Weighted clusters for the transverse-field Ising ferromagnet on the dice lattice, h = 3

Spins 1/2 with Pauli matrices X, Y, Z sit on the infinite dice lattice (the dual of the tiling 3.6.3.6). Its 2D cell has three sites (A, B1, B2), and B1(1,0) is B1 shifted by (1,0) cells. Each cell's six bonds are equivalent, with J = −1: A–B1, A–B1(1,0), A–B1(0,1), A–B2, A–B2(−1,0), A–B2(0,−1).
H = Σ J ZᵢZⱼ − h Σ Xᵢ counts each bond once, with h = 3. Bound the ground-state energy per site, e.

Bounds are rounded outwards (lower ones down, upper ones up), and a tiny safety margin can shift even round values. Unless stated otherwise, gaps and percentages come from the printed numbers.

Let z be the mean of ⟨ZZ⟩ over the bonds and x(A), x(B) those of ⟨X⟩ over each letter's sites. Then e = −2z − x(A) − 2x(B). A site's X term anticommutes with its half of its bonds, of norm 3 at an A site and 1.5 at a B site. Their squares add, so e ≥ −(1/3)√(3² + 3²) − (2/3)√(3² + 1.5²) ≥ −3.6503.

Any state bounds e from above. These repeat a unit along the given cell vectors, perhaps with commuting or disjoint gates on top, so that interval arithmetic can evaluate them on the infinite lattice.
optimized unit | repeated by | e ≤
three unentangled spins | (1,0) (0,1) | −3.1622
three spins with 6 commuting gates exp(−iθSᶻSᶻ), one a bond, in local axes | (1,0) (0,1) | −3.2027
one 15-site cluster | (2,−3) (1,1) | −3.1909
one 12-site cluster joined by three 4-site gates | (2,0) (0,2) | −3.2078

For Anderson's cluster bound, spread one cell's total couplings, −6 for z, −3 for x(A) and −6 for x(B), over the matching terms in a cluster, to make an operator W. Averaged over its symmetry copies, ⟨W⟩ = 3e in the ground state, so e ≥ λ/3 for its lowest eigenvalue λ. The weights can be tuned, and other terms added with weights that cancel over equivalent places, since neither changes that average. These are six of 49 clusters tried with tuned weights, each the best trade-off of bound and simplicity in its size range, except III, picked as a weaker contrast:
I, B1 with its three neighbours and one further site: B1, A, A(−1,0), A(0,−1), B2(−1,−1)
II, B1 with its three neighbours and three further sites: B1, A, A(−1,0), A(0,−1), B2(−1,0), B2(0,−1), B2(−1,−1)
III, A with its six neighbours: A, B1, B2, B1(1,0), B1(0,1), B2(−1,0), B2(0,−1)
IV, A with its six neighbours and two further sites: A, B1, B2(−1,0), B2(0,−1), B2, B1(1,0), B1(0,1), A(−1,0), A(0,−1)
V, a bond with its seven neighbours and two further sites: A, B1, B2, B2(−1,0), B2(0,−1), A(−1,0), A(0,−1), B1(1,0), B1(0,1), A(1,0), A(0,1)
VI, A with its six neighbours and six further sites: A, B1, B2, B1(1,0), B1(0,1), B2(−1,0), B2(0,−1), A(1,0), A(−1,0), A(0,1), A(0,−1), A(1,−1), A(−1,1)

The table has certified lower bounds on e, with the number of free weights in brackets. The gap is from a row's best bound to the best trial state's energy, relative to that energy's magnitude, 3.2078.
cluster | sites | bonds | equal weights | tuned weights | added pair terms | added three-site terms | gap | seconds
I | 5 | 5 | −3.3605 | −3.3256 (4) | −3.3252 (11) | −3.3252 (27) | 3.7% | 0.1
II | 7 | 9 | −3.3229 | −3.2982 (2) | −3.2966 (4) | −3.2965 (11) | 2.8% | 0.3
III | 7 | 6 | −3.3138 | none free | none free | none free | 3.3% | 0.1
IV | 9 | 10 | −3.3615 | −3.2687 (9) | −3.2596 (46) | not run | 1.6% | 0.9
V | 11 | 14 | −3.3245 | −3.2534 (5) | −3.2434 (29) | −3.2433 (170) | 1.1% | 44
VI | 13 | 18 | −3.2925 | −3.2407 (2) | −3.2346 (7) | not run | 0.84% | 7
On VI, tuned weights close 61% of the gap from −3.2925 and added pair terms 7.2%.

Number the sites of V from 1 to 11. Each row's terms share its weight evenly.
for | terms | equal weight | mean in a ground state of that W | tuned weight
z | 1–2, 1–3 | −6/7 | 0.456 | −1.9
z | 1–4, 1–5, 1–8, 1–9 | −12/7 | 0.396 | −2.4
z | 2–6, 2–7, 3–10, 3–11 | −12/7 | 0.387 | −1.3
z | 4–6, 5–7, 8–10, 9–11 | −12/7 | 0.362 | −0.4
x(A) | 1 | −0.6 | 0.638 | −2.5
x(A) | 6, 7, 10, 11 | −2.4 | 0.860 | −0.5
x(B) | 2, 3 | −2 | 0.822 | −3.5
x(B) | 4, 5, 8, 9 | −4 | 0.883 | −2.5
Equal weights let x(A) be 0.638 on site 1 but 0.860 on the equivalent site 6. Tuning gives these two terms the weights −2.5 and −0.13, and both means become 0.783 in a mixture of the tuned W's lowest states. With these rounded weights, interval Cholesky factorization proves W ≥ −9.7604, so e ≥ −3.2535. The table's −3.2534 comes from a separate certificate, with the weights tuned to seven decimals.

That optimum still tells apart operators that the lattice makes equivalent. Added terms equalize the sets (a), (b) and (c) in turn, each the best of up to four tried, using three of the 24 further free weights.
set | added terms | mean just before its turn | weight
(a) | Z₁Z₁₀, Z₁Z₁₁, Z₁Z₆, Z₁Z₇ | 0.352 | −0.386
(a) | Z₆Z₇, Z₁₀Z₁₁ | 0.474 | 0.386
(b) | Y₁Y₁₀, Y₁Y₁₁, Y₁Y₆, Y₁Y₇ | −0.034 | −0.115
(b) | Y₆Y₇, Y₁₀Y₁₁ | −0.002 | 0.115
(c) | Z₂Z₃ | 0.228 | −0.122
(c) | Z₄Z₈, Z₅Z₉ | 0.268 | 0.122
The eight earlier weights are now −1.889, −2.344, −1.552, −0.215, −2.779, −0.221, −3.95, −2.05. With this rounding, W ≥ −9.7403, so e ≥ −3.2468, a gain of 0.0067. With unrounded weights, the three steps bring 74.4%, 13.1% and 12.5% of the gain. The table's −3.2434 comes from a separate certificate, with all 29 free weights tuned to seven decimals.

The best lower bound is the table's entry for VI with added pair terms, whose certificate isn't printed. So −3.2346 ≤ e ≤ −3.2078, which is 0.0456 to 0.0724 below the unentangled state's −3.1622. Quantum Monte Carlo on 972 sites at temperature 1/10 gives an uncertified −3.2111 ± 0.0006, 88% of the way from the lower bound to the upper.
uncertified mean | optimum of cluster VI | best trial state | difference × coefficient in e
z | 0.3579 | 0.3963 | −0.0768
x(A) | 0.7821 | 0.7284 | 0.0537
x(B) | 0.8683 | 0.8435 | 0.0496
The last column adds up to 0.0265, which differs from cluster VI's gap of 0.0268 owing to rounding.

Retuning cluster V, without added terms, at other values of h gives these bounds, beside its uncertified means:
h | e ≥ | z | x(A) | x(B)
0 | −2.0001 | 1.00 | 0.00 | 0.00
1 | −2.1379 | 0.93 | 0.18 | 0.32
2 | −2.5469 | 0.72 | 0.42 | 0.61
4 | −4.1592 | 0.19 | 0.92 | 0.96
5 | −5.1185 | 0.13 | 0.96 | 0.98
7 | −7.0795 | 0.08 | 0.98 | 0.99
Used as a trial state at another h, the original ground state has energy e + (−(1/3)x(A) − (2/3)x(B))(h − 3), which can't be below that row's bound. Since e ≤ −3.2078, h = 4 gives (1/3)x(A) + (2/3)x(B) ≤ (−4.1592 + 3.2078)/(−1) ≤ 0.952 and h = 2 gives (1/3)x(A) + (2/3)x(B) ≥ (−2.5469 + 3.2078)/1 ≥ 0.660.